Bounds on the magnetization curve of the spin-1 Heisenberg antiferromagnet on the kagome lattice with bonds across the hexagons, J = (1, 1)

Spins 1 sit on the infinite kagome lattice with bonds across the hexagons. Its 2D cell has three sites (A1 to A3), and A2(0,1) is A2 shifted by (0,1) cells. Each cell's nine bonds form two symmetry classes:
class 1, J₁ = 1: A1–A2, A1–A2(0,1), A1–A3, A1–A3(−1,1), A2–A3, A2–A3(−1,0) (making a connected net)
class 2, J₂ = 1: A1–A1(1,0), A2–A2(1,−1), A3–A3(0,1) (diameters of the hexagons, making chains)
H = Σ J Sᵢ·Sⱼ − h Σ Sᶻᵢ counts each bond once, with ħ = 1. Bound the ground-state energy per site e at every h ≥ 0, and the field h* at which all spins become polarized.

Decimal bounds and ranges are rounded outwards (lower ends down, upper ends up). Gaps come from the rounded bounds.

Let c₁, c₂ be the mean of ⟨S·S⟩ over each class, and m that of ⟨Sᶻ⟩. Then e = 2c₁ + c₂ − hm. A piece with total spin T has Tᶻ ≤ T, so any rising line under its levels, plotted against T, is an operator inequality in Tᶻ. Averaged over the piece's symmetry copies, it holds for these means in any state. S₁, S₂, … are a piece's spins as listed, and a sum of spins shares its letter with its quantum number.

The bond A1–A2 has levels −2, −1, 1 at T = 0, 1, 2, so c₁ ≥ max[−2, 2m − 2, 4m − 3].
The bond A1–A1(1,0) likewise gives c₂ ≥ max[−2, 2m − 2, 4m − 3].
(a) On the triangle {A1, A2, A3}, T = S₁+S₂+S₃ gives S₁·S₂ + S₁·S₃ + S₂·S₃ = (1/2)T(T+1) − 3. Its lowest level for each T is −3, −2, 0, 3 at T = 0, 1, 2, 3, and Tᶻ averages to 3m. So
  3c₁ ≥ max[−3, 3m − 3, 6m − 4, 9m − 6].
(b) On the 5-site piece {A1, A1(1,0), A1(−1,0), A2, A3}, K = S₄+S₅, L = S₂+S₃+K and T = S₁+L give 2S₁·L + S₄·S₅ = T(T+1) − L(L+1) + (1/2)K(K+1) − 4. Its lowest level for each T is −6, −8, −9, −9, −1, 9 at T = 0, 1, 2, 3, 4, 5, and Tᶻ averages to 5m. So
  5c₁ + 4c₂ ≥ max[−9, 40m − 33, 50m − 41].

Minimizing e under these, with c₁ ≤ 1, c₂ ≤ 1 and |m| ≤ 1, gives a broken line:
h | optimal c₁, c₂ | optimal m | e ≥
0 to 3/4 | −1, −1 | 0 | −3
3/4 to 4 | −9/13, −18/13 | 4/13 | −36/13 − (4/13)h
4 to 6 | −2/3, −4/3 | 1/3 | −8/3 − (1/3)h
6 to 8 | −1/3, −1 | 1/2 | −5/3 − (1/2)h
8 to 10 | 0, −1/3 | 2/3 | −1/3 − (2/3)h
above 10 | 1, 1 | 1 | 3 − h
As e is concave in h, and its slope is at least −1, only the corners need proof, each by a positive combination of the inequalities. For example:
  h = 0: e = (3/4)c₁ + (1/4)(5c₁ + 4c₂) ≥ −3/4 − 9/4 = −3
  h = 6: e = (c₂ − 2m) + 2(c₁ − 2m) ≥ −2 − 8/3 = −14/3
  h = 10: e = (c₂ − 4m) + 2(c₁ − 3m) ≥ −3 − 4 = −7

Trial states give upper bounds. In the cone state the spins have azimuth 0° at A1, 120° at A2, 240° at A3, advancing by 240° and 120° per cell along the axes, and one polar angle θ. So e ≤ −(3/2) sin²θ + 3 cos²θ − h cos θ, which is least at cos θ = (1/9)h, up to 1.
State 1 has all spins up: c₁ = 1, c₂ = 1 and m = 1, so e ≤ 3 − h.

The pieces are added one at a time below. Gaps are relative to 1.500, the size of the trial energy at h = 0. The last column is what the inequalities allow once e is at most the trial energy, before that is rounded.
h | e ≥ from bonds | with (a) | with (b) | e ≤ | gap | m over its saturated value
0 | −6.000 | −4.000 | −3.000 | −1.500 (cone) | 100% | ≤ 0.53
2 | −6.000 | −4.000 | −3.385 | −1.722 (cone) | 111% | ≤ 0.66
4 | −6.000 | −4.000 | −4.000 | −2.388 (cone) | 107% | ≤ 0.77
6 | −6.000 | −4.667 | −4.667 | −3.500 (cone) | 78% | 0.09 to 0.88
8 | −7.000 | −5.667 | −5.667 | −5.055 (cone) | 41% | 0.28 to 0.98

Above h = 10 the lower bound equals the polarized state's energy, so h* ≤ 10. The cone is lower than that state up to h = 9. Small tilts εu, with u = 1, −1, 0 on A1, A2, A3 and reversed with each step along the first axis, do better. As Σ(uᵢ − uⱼ)² is 12 and 8 by class, they change a cell's energy by ε²/2 times hΣSᵢuᵢ² − ΣJSᵢSⱼ(uᵢ − uⱼ)² = 2h − 20, which is negative for h < 10. So h* = 10 exactly.